The order of the levels of a potential that changes its power

In the continuum in three dimensions, H = −∇² + V(r) (ħ = 1, mass ½), with V(r) = 30(1 + r²)^(3/2). A level's label starts with its number of radial nodes plus one. In what order do the lowest levels come, and how short a proof does each step have?

Bounds are rounded outwards (lower ones down, upper ones up), and each staircase's heights away from the curve that it bounds, sometimes with an extra margin. Gaps between levels come from the printed numbers.

At a fixed energy ε, the reduced radial function obeys w″ = Qw, with Q = ℓ(ℓ + 1)/r² + (V − ε). By Sturm's theorem its zeros count the sector's levels below ε, and raising Q can only remove zeros. So a staircase above Q can prove that one level is below ε, and a staircase below Q that the next is above. The table lists consecutive levels from a validated integration, with the running number of states, not counting spin. It then gives the uncertified kinetic energy, the gap to the next level, between the middles of their intervals and relative to the lower one's kinetic energy, a separating ε, and the fewest steps found for the two staircases, with at most 60 each and round radii.

level | E between | states | ⟨T⟩ | gap | ε | steps
1s | 50.93 and 50.94 | 1 | 10.8 | 133% | 58 | 4 + 3
1p | 65.34 and 65.35 | 4 | 18.4 | 80% | 73 | 8 + 3
1d | 80.089 and 80.090 | 9 | 26.3 | 1.9% | – | none found
2s | 80.599 and 80.600 | 10 | 26.8 | 54% | 88 | 6 + 3
1f | 95.129 and 95.130 | 17 | 34.5 | 2.3% | – | none found
2p | 95.912 and 95.913 | 20 | 35.1 | 41% | 103 | 14 + 3
1g | 110.44 and 110.45 | 29 | 42.8 | 2.4% | – | none found
2d | 111.460 and 111.461 | 34 | 43.7 | 1.0% | – | none found
3s | 111.901 and 111.902 | 35 | 44.0 | – | – | –

Three of these pairs of staircases are written out below. On a step of height ±k², let a be k times its length. Then y = w′/w becomes k(y + k tanh a)/(k + y tanh a) for +k², and k(y − k tan a)/(k + y tan a) for −k². w starts at zero, and the last step adds a zero if it's entered with y < −k. A wall is an infinitely high step, which starts w at zero or ends the count. Each row gives the radius where a step ends, its height (proved in interval arithmetic), a, the new y and the zeros so far. The proof itself uses unrounded a and y.

For 1p < 73, Q = 2/r² − 73 + 30(1 + r²)^(3/2), and a staircase above Q must give at least one zero:
r | height | a | y | zeros
0.125 | wall | – | ∞ | 0
0.23 | 85.8 | 0.9726 | 12.35 | 0
0.33 | −2.7 | 0.1643 | 5.377 | 0
0.61 | −19.4 | 1.233 | −1.602 | 0
0.72 | −13 | 0.3966 | −3.823 | 0
0.88 | 0.5 | 0.1131 | −9.574 | 0
1.25 | 51.4 | 2.653 | 7.683 | 1
∞ | wall | – | – | 1

For 1d > 73, Q = 6/r² − 73 + 30(1 + r²)^(3/2), and a staircase below Q must give no zeros:
r | height | a | y | zeros
0.33 | 17.12 | 1.365 | 4.714 | 0
0.89 | −8.82 | 1.663 | −2.279 | 0
∞ | 6.54 | – | k ≈ 2.557 | 0

For 2s < 88, Q = 30(1 + r²)^(3/2) − 88, and a staircase above Q must give at least two zeros:
r | height | a | y | zeros
0.35 | −52.3 | 2.531 | −10.34 | 0
0.71 | −32.6 | 2.055 | 0.1139 | 1
0.84 | −21.1 | 0.5972 | −2.960 | 1
0.99 | −4.4 | 0.3146 | −6.735 | 1
1.25 | 35.1 | 1.540 | 36.01 | 2
∞ | wall | – | – | 2

For 1f > 88, Q = 12/r² − 88 + 30(1 + r²)^(3/2), and a staircase below Q must give no zeros:
r | height | a | y | zeros
0.42 | 18.3 | 1.797 | 4.520 | 0
0.99 | −9 | 1.710 | −2.659 | 0
∞ | 7.83 | – | k ≈ 2.798 | 0

For 2p < 103, Q = 2/r² − 103 + 30(1 + r²)^(3/2), and a staircase above Q must give at least two zeros:
r | height | a | y | zeros
0.078 | wall | – | ∞ | 0
0.145 | 256.1 | 1.072 | 20.25 | 0
0.205 | 23.1 | 0.2884 | 9.897 | 0
0.265 | −23.4 | 0.2902 | 5.246 | 0
0.34 | −41.3 | 0.4820 | 1.320 | 0
0.58 | −50.3 | 1.702 | −134.4 | 0
0.78 | −38.5 | 1.241 | 2.449 | 1
0.85 | −32.4 | 0.3984 | 0.04497 | 1
0.92 | −25.3 | 0.3521 | −1.797 | 1
1 | −16.1 | 0.3210 | −3.679 | 1
1.1 | −2.7 | 0.1643 | −6.285 | 1
1.2 | 12.8 | 0.3578 | −12.74 | 1
1.5 | 73.7 | 2.575 | 9.111 | 2
∞ | wall | – | – | 2

For 1g > 103, Q = 20/r² − 103 + 30(1 + r²)^(3/2), and a staircase below Q must give no zeros:
r | height | a | y | zeros
0.5 | 18.92 | 2.175 | 4.463 | 0
1.05 | −8.96 | 1.646 | −2.353 | 0
∞ | 6.59 | – | k ≈ 2.567 | 0